Moment hierarchy for the transverse-field Ising ferromagnet on a 1/2-depleted face-centred cubic lattice, J = (−1, −0.5, −0.8, −0.4), h = 2.5

Spins 1/2 with Pauli matrices X, Y, Z sit on an infinite face-centred cubic lattice with 1/2 of its sites removed. Its 3D cell has four sites (A1, A2, B, C), and B(0,1,0) is B shifted by (0,1,0) cells. Each cell's ten bonds form four symmetry classes:
class 1, J₁ = −1: A1–B(0,1,0), A2–B (making three-site paths)
class 2, J₂ = −0.5: A1–A2, A1–A2(−1,0,0) (making chains)
class 3, J₃ = −0.8: A1–B, A1–B(−1,0,0), A2–B(0,1,0), A2–B(1,1,0) (making one-dimensional strands)
class 4, J₄ = −0.4: A1–C(0,0,1), A2–C (making three-site paths)
H = Σ J ZᵢZⱼ − h Σ Xᵢ counts each bond once, with h = 2.5. Bound the ground-state energy per site, e.

Bounds and proved ranges are rounded outwards (lower ends down, upper ends up). Gaps and percentages come from the printed numbers.

Let z₁, z₂, z₃, z₄ be the means of ⟨ZZ⟩ over each class and x(A), x(B), x(C) those of ⟨X⟩ over each letter's sites. Then e = −0.5 z₁ − 0.25 z₂ − 0.8 z₃ − 0.2 z₄ − 1.25 x(A) − 0.625 x(B) − 0.625 x(C). Squares give a first bound. Products are symmetrized, so that anticommuting strings cancel, and a string outside H is bounded by ±1.
Call A1 site 0 and B(0,1,0), A2, A2(−1,0,0), B, B(−1,0,0), C(0,0,1) sites 1 to 6, with T₁ = Z₀Z₁, T₂ = Z₀Z₂+Z₀Z₃, T₃ = Z₀Z₄+Z₀Z₅, T₄ = Z₀Z₆ and T₅ = X₀. For V = −1.31 + 0.24 T₁ + 0.12 T₂ + 0.21 T₃ + T₅,
  0 ≤ V² = 1.7161 − 0.6288 T₁ − 0.3144 T₂ − 0.5502 T₃ − 2.62 T₅ + 0.0576 T₁² + 0.0576 T₁T₂ + 0.1008 T₁T₃ + 0.48 T₁T₅ + 0.0144 T₂² + 0.0504 T₂T₃ + 0.24 T₂T₅ + 0.0441 T₃² + 0.42 T₃T₅ + T₅².
On average T₁ = z₁, T₂ = 2z₂, T₃ = 2z₃, T₅ = x(A), T₁² = 1, T₁T₂ = 2z₃, T₁T₃ ≤ 2, T₁T₅ = 0, T₂² ≤ 4, T₂T₃ ≤ 2 + 2z₁, T₂T₅ = 0, T₃² ≤ 4, T₃T₅ = 0 and T₅² = 1, so −0.528 z₁ − 0.6288 z₂ − 0.9852 z₃ − 2.62 x(A) ≥ −3.3101.
Call B site 0 and A2, A1(0,−1,0), A1, A1(1,0,0), A2(0,−1,0), A2(−1,−1,0) sites 1 to 6, with T₁ = Z₀Z₁+Z₀Z₂, T₂ = Z₀Z₃+Z₀Z₄+Z₀Z₅+Z₀Z₆ and T₃ = X₀. For V = −1.34 + 0.19 T₁ + 0.14 T₂ + T₃,
  0 ≤ V² = 1.7956 − 0.5092 T₁ − 0.3752 T₂ − 2.68 T₃ + 0.0361 T₁² + 0.0532 T₁T₂ + 0.38 T₁T₃ + 0.0196 T₂² + 0.28 T₂T₃ + T₃².
On average T₁ = 2z₁, T₂ = 4z₃, T₃ = x(B), T₁² ≤ 4, T₁T₂ ≤ 4 + 4z₂, T₁T₃ = 0, T₂² ≤ 16, T₂T₃ = 0 and T₃² = 1, so −1.0184 z₁ + 0.2128 z₂ − 1.5008 z₃ − 2.68 x(B) ≥ −3.4664.
Call C site 0 and A2, A1(0,0,−1) sites 1 to 2, with T₁ = Z₀Z₁+Z₀Z₂ and T₂ = X₀. For V = −1.05 + 0.16 T₁ + T₂,
  0 ≤ V² = 1.1025 − 0.336 T₁ − 2.1 T₂ + 0.0256 T₁² + 0.32 T₁T₂ + T₂².
On average T₁ = 2z₄, T₂ = x(C), T₁² ≤ 4, T₁T₂ = 0 and T₂² = 1, so −0.672 z₄ − 2.1 x(C) ≥ −2.2049.
Multiplying by 0.4729, 0.2226 and 25/84 and adding gives e ≥ −2.99319 + R, with the remainder R = −0.02362 z₁ − 0.00001 z₂ − 0.00003 z₃ − 0.01101 x(A) − 0.02844 x(B) (rounded away from zero). Since z₁ ≤ 1, z₂ ≤ 1, z₃ ≤ 1, x(A) ≤ 1 and x(B) ≤ 1, R ≥ −0.06311. So e ≥ −3.0563.

Any state bounds e from above. These repeat a unit along the given cell vectors, perhaps with commuting or disjoint gates on top, so that interval arithmetic can evaluate them on the infinite lattice.
optimized unit | repeated by | e ≤
four unentangled spins | (1,0,0) (0,1,0) (0,0,1) | −2.7696
four spins with 10 commuting gates exp(−iθSᶻSᶻ), one a bond, in local axes | (1,0,0) (0,1,0) (0,0,1) | −2.7834
one 16-site cluster | (2,2,0) (1,0,1) (1,−1,0) | −2.7788
one 16-site cluster joined by three 4-site and one 2-site gate | (2,2,0) (1,0,1) (1,−1,0) | −2.7823

The matrix ⟨P†Q⟩ over any list of operators is positive semidefinite in every state. A ground state averaged over symmetries keeps its energy, so entries can be equated under translations and 4 point operations, and many vanish or coincide by spin symmetries and time reversal. Optimizing over the remaining entries, or moments, is a semidefinite program, whose dual certificate is verified in interval arithmetic. Lists are centred on A1, B and C, with 1 included, and reach is the sum of an operator's sites' distances from the centre, in bonds. For example, with A1, B(0,1,0), A2, B as sites 0 to 3, the matrix's real part includes
P \ Q | Z₀ | Z₁ | Z₂ | Z₃ | iY₀
Z₀ | 1 | z₁ | z₂ | z₃ | x(A)
Z₁ | z₁ | 1 | z₃ | ⟨Z₁Z₃⟩ | 0
Z₂ | z₂ | z₃ | 1 | z₁ | 0
Z₃ | z₃ | ⟨Z₁Z₃⟩ | z₁ | 1 | 0
iY₀ | x(A) | 0 | 0 | 0 | 1

rung | operators added (how many at each centre) | moments | e ≥ | relative gap to −2.7834 | seconds
1 | X, Y, Z to reach 1 (21+21+9); H's own bond strings to reach 1 (6+6+2) | 73 | −2.8658 | 3.0% | <0.1
2 | X, Y, Z to reach 2 (66+69+39); H's own bond strings to reach 2 (10+10+2) | 341 | −2.8242 | 1.5% | 0.1
3 | other Pauli strings on bonds to reach 2 (80+80+16) | 1043 | −2.8022 | 0.68% | 0.6
4 | X, Y, Z to reach 4 (336+333+267) | 4413 | −2.7938 | 0.37% | 30

Starting from rung 3's −2.8022, each group of operators is either dropped or extended by one shell, and the extensions' gains were used to choose rung 4:
operators | e ≥ if dropped | next reach (how many) | moments | e ≥ if extended
X, Y, Z | −2.8332 | 3 (162+153+123) | 2299 | −2.7960
H's own bond strings | −2.8022 | 3 (28+32+12) | 1403 | −2.8020
other Pauli strings on bonds | −2.8242 | not run | – | –
Dropping X, Y, Z costs most, 0.031 or 165% of that rung's gap. Of the extensions that were run, that of X, Y, Z gains most, 0.0062 or 33% of that rung's gap.

Rung 4 raises the −3.0563 worked out above to −2.7938, with a separate certificate that isn't printed. So −2.7938 ≤ e ≤ −2.7834, which is 0.0138 to 0.0242 below the unentangled state's −2.7696. Quantum Monte Carlo on 768 sites at temperature 1/10 gives an uncertified −2.7854 ± 0.0008. Minimizing and maximizing a mean under rung 3 and e ≤ −2.7834 bounds it too.
symmetry-averaged mean | rung 4, uncertified | best trial state | proved range
z₁ | 0.626 | 0.637 | 0.460 to 0.745
z₂ | 0.566 | 0.577 | 0.383 to 0.707
z₃ | 0.618 | 0.632 | not run
z₄ | 0.195 | 0.199 | not run
x(A) | 0.669 | 0.655 | not run
x(B) | 0.580 | 0.560 | not run
x(C) | 0.972 | 0.971 | ≥ 0.889
ZZ on A1–A1(1,0,0) (2 steps) | 0.542 | not run | 0.334 to 0.704
ZZ on A1–A2(−1,−1,0) (2 steps) | 0.546 | not run | 0.324 to 0.709
ZZ on A1–C(1,0,1) (3 steps) | 0.163 | not run | −0.043 to 0.368
ZZ on A1–C(0,−1,1) (3 steps) | 0.163 | not run | not run
ZZ on A1–A2(0,−1,1) (4 steps) | 0.516 | not run | not run

At other values of h, rung 3 and a state with commuting gates, its repeating unit and angles chosen afresh for each row, give these bounds, beside some of the rung's uncertified means:
h | e ≥ | e ≤ | relative gap | x(A) | x(B) | x(C) | ZZ on A1–A1(1,0,0)
1 | −1.9605 | −1.9595 | 0.051% | 0.26 | 0.20 | 0.79 | 0.93
1.5 | −2.1827 | −2.1789 | 0.17% | 0.40 | 0.32 | 0.90 | 0.84
2 | −2.4643 | −2.4546 | 0.40% | 0.54 | 0.45 | 0.95 | 0.71
3 | −3.1946 | −3.1655 | 0.92% | 0.81 | 0.75 | 0.99 | 0.34
3.5 | −3.6356 | −3.6059 | 0.82% | 0.91 | 0.87 | 0.99 | 0.16
4.5 | −4.5895 | −4.5809 | 0.19% | 0.97 | 0.96 | 1.00 | 0.05